The ground-state spin of spins 1 on an 8-site fragment of the triangular lattice

All 8 sites have spin s = 1. H = Σ J Sᵢ·Sⱼ over 9 bonds:
J = 2 on 1–2, 3–4, 3–5, 4–6, 5–6, 7–8
J = 1 on 2–3, 3–6, 6–7
Without diagonalizing, which total spin from 0 to 8 has the least energy E(S)? M is the total Sᶻ.

Bounds are rounded outwards (lower ones down, upper ones up). Differences and the percentage come from the printed bounds.

Lieb–Mattis fails on the loop 3–4–6–3, with its 3 antiferromagnetic bonds. A best collinear state turns 2, 4, 5, 7 down and frustrates 3–6, for an energy −15 + 2×1 = −13 and |M| = 0.

S(A) sums the spins on the sites A, and a ⊗ b → c gives the sizes of two spins and of their sum. In a coupled state Sᵢ acts as gᵢS(A) (projection theorem), with g = 1 at first. Joining A to B adds the energy K times the product S(A)·S(B), where K = Σ J gᵢgⱼ over the bonds between them:
  Align S(3,6) to 2: g = 1/2, inner bonds 1×1 = 1.
  Align S(4,5) to 2: g = 1/2.
  S(3,6) with S(4,5), 2 ⊗ 2 → 0: product (0 − 6 − 6)/2 = −6, K = 4×2×(1/2)×(1/2) = 2, energy −12.
  S₇ with S₈, 1 ⊗ 1 → 0: product (0 − 2 − 2)/2 = −2, K = 2, energy −4.
  S₁ with S₂, 1 ⊗ 1 → 0: product (0 − 2 − 2)/2 = −2, K = 2, energy −4.
So min E ≤ 1 − 12 − 2×4 = −19, with S = 0. A matrix-product state certifies E(0) ≤ −19.643. Any sector with a lower bound above that is out.

Split H − 2M into solvable pieces, whose minima add up to a lower bound. M′ is a piece's own M:
  2 S₁·S₂ − 2M′ is least at 1 ⊗ 1 → 0: 2×(−2) − 2×0 = −4; likewise S₇·S₈
  0.25 S₃·S(4,5) − 0.5M′ is least at 1 ⊗ 2 → 1: 0.25×(−3) − 0.5×1 = −1.25; likewise S₆·S(4,5)
  S₃·S(2,4,5) is least at 1 ⊗ 3 → 2: −4; likewise S₆·S(4,5,7)
  0.25 S(3,4,6)² − 0.5M′ is least at spin 0: 0.25×0 − 0.5×0 = 0; likewise S(3,5,6)²
  0.25 S(3,6)·S(4,5) − 0.5M′ is least at 2 ⊗ 2 → 1: 0.25×(−5) − 0.5×1 = −1.75
Bonds in several pieces get their full J: 1 + 0.5 + 2×0.25 = 2 on 3–4; 2×0.5 = 1 on 3–6 (and bonds equivalent by symmetry). The pieces' fields total 2 on 1, 2, 7, 8; 4×0.5 = 2 on 3, 4, 5, 6. Subtract the squares' s(s+1) terms, 3. The sum is −2×4 − 2×1.25 − 2×4 − 1.75 − 3 = −23.25, so at M = S, E(S) ≥ −23.25 + 2S. That reaches −19.643 at S ≈ 1.80, and excludes S ≥ 2.

A moment bound minimizes ⟨H⟩ requiring only ⟨O†O⟩ ≥ 0 for spin polynomials O of a given degree (at degree 3, scalars and vectors on connected sites), and that S² acts as S(S+1) in the moments used. Optimality adds two facts about a sector's lowest state: ⟨[H, Sᵢ·Sⱼ×Sₖ]⟩ = 0, and ⟨[O, [H, O]]⟩ ≥ 0 for O = Σ c Sᵢ·Sⱼ. Certified bounds on E(S) (costs are for S = 0), with a dash where one wasn't run:
S | multiplets | degree 1 (13 moments, <0.1 s) ≥ | degree 2 (161, <0.1 s) ≥ | + optimality (161, 0.1 s) ≥ | + degree 3 (363, 0.3 s) ≥ | trial ≤
0 | 91 | −26.001 | −19.708 | −19.693 | −19.644 | −19.643
1 | 232 | −25.325 | −18.822 | −18.793 | −18.450 | −18.380
2 | 280 | −23.928 | −17.060 | – | – | –
The spins not listed are already excluded.

Degree 1 removes none; degree 2 removes S = 1. E(0) is enclosed to 0.001 (0.0051% of 19.643). So the ground state has S = 0, as the collinear state suggests. The lowest level of another spin lies between −18.45 + 19.643 = 1.193 and −18.38 + 19.644 = 1.264 higher.

Uncertified, symmetrized ⟨Sᵢ·Sⱼ⟩ at S = 0 in the last relaxation (trial state in brackets), for one bond of each symmetry class: −1.92 (−1.92) on 1–2, −0.64 (−0.64) on 2–3, −1.45 (−1.45) on 3–4, 0.96 (0.96) on 3–6.